Is there a gap in a four-state chain with the moves 11 ↔ 20 and 12 ↔ 30?

Each site of an infinite chain has the states |0⟩, |1⟩, |2⟩, |3⟩, and H = Σhᵢ, where hᵢ acts on 2 consecutive sites as P₁ + P₂ + P₃, with orthogonal projectors on
P₁: 2|11⟩ − 3|20⟩
P₂: 3|12⟩ − 2|30⟩
P₃: the span of |03⟩, |13⟩
Bound Δ, the infimum of the positive spectrum over all finite defects and domain walls between zero-energy states.

All bounds are rounded outwards (lower ones down, upper ones up). The percentage width comes from the printed bounds.

The moves conserve the count N(1) + 2N(2) + 3N(3). Up to period 3, the repeating patterns on which no term acts are 0, 2, 3, 01, 23, 001, 021, 223 and 233.

Upper bounds. H maps a finite defect in such patterns only to other shapes and positions of it, and any positive level among these is at least Δ. A search of thousands of defects for low levels gave these examples:
- …333 000…, …333 12 000…, …333 111 000… and …333 201 000… form a closed class, which stays in place. On it 13H = [[4,−6,0,0], [−6,18,−6,0], [0,−6,8,−6], [0,0,−6,9]]. Here there is 1 zero mode, and the next level is (13 − √97)/13 ≤ 0.2424.
- …000 3 000…, …000 12 000…, …000 111 000… and …000 201 000… form a closed class, which stays in place. On it 13H = [[17,−6,0,0], [−6,18,−6,0], [0,−6,8,−6], [0,0,−6,9]]. Here the lowest level is at most 0.07953, a root of 2197x⁴ − 8788x³ + 11245x² − 4914x + 324.
- …222 02 000… belongs to a closed class of 7 shapes, which stays in place. Here the lowest level is at most 0.0385039.

On 3 sites, h₁+h₂ splits the strings on which it acts into connected classes:
003 (and 10 more with this spectrum): 1
011 020 (and 7 more with this spectrum): [[4,−6], [−6,9]]/13, eigenvalues 0, 1
012 030 (and 1 more with this spectrum): [[9,−6], [−6,17]]/13, characteristic polynomial 13x² − 26x + 9, eigenvalues (13 − 2√13)/13, (13 + 2√13)/13
111 120 201 300: [[8,−6,−6,0], [−6,18,0,−6], [−6,0,9,0], [0,−6,0,4]]/13, characteristic polynomial x(x − 1)(169x² − 338x + 72), eigenvalues 0, (13 − √97)/13, 1, (13 + √97)/13
112 130 202: [[13,−6,−6], [−6,17,0], [−6,0,9]]/13, characteristic polynomial (x − 1)(169x² − 338x + 81), eigenvalues (13 − 2√22)/13, 1, (13 + 2√22)/13
113 203: [[17,−6], [−6,22]]/13, eigenvalues 1, 2

Lower bounds. Let εₘ be the least nonzero level of m consecutive terms with open ends. Terms more than 1 apart commute, so their products are ≥ 0, and ‖h‖ ≤ 1. Squaring the block and adding its translates, as Knabe did, then gives Δ ≥ (mεₘ − 1)/(m − 1), which no length below makes positive. More flexibly, a semidefinite program makes Σᵢⱼhᵢhⱼ/(m − |i − j|) − γΣhᵢ/m + Y⊗1 − 1⊗Y ≥ 0 on the block, where Y acts on the excited states of m − 1 terms, within each class of strings that they connect. Over all translates Y cancels and only distant products are missing, so H² ≥ γH and Δ ≥ γ.
m | largest matrix | εₘ ≥ | in the class of | unknowns in Y | γ | seconds
2 | 4 | 0.2423 | 111 | 4 | fails (≈ −0.36) | 0.03
3 | 7 | 0.0385 | 1111 | 40 | fails (≈ −0.11) | 0.08
4 | 13 | 0.0385 | 11110 | 274 | 0.0385038 | 2
5 | 24 | 0.0385 | 021111 | – | not run | 0.3

What mattered at m = 4. Each version of that inequality is limited by a worst block state (uncertified), whose products at distance 0, 1, … add up to about the best γ, in units of its energy. With Y = 0 it has 7, 33, 43, 17% of its energy on successive terms (averaged over degenerate states), whereas Y forces equal shares.
version | % of its energy in the leading parts of h | products by distance | γ
Y = 0 | P₂: 47, P₁: 39, P₃: 14 | 1.000, −1.318, 0.062, ≈0 | none
no products beyond distance 1 | P₂: 45, P₁: 44, P₃: 11 | 1.000, −1.051 | none
full | P₂: 47, P₁: 39, P₃: 14 | 1.0000, −1.0095, 0.0481, ≈0 | 0.0385038

So 0.0385038 ≤ Δ ≤ 0.0385039, a width of under 0.001% of the upper bound.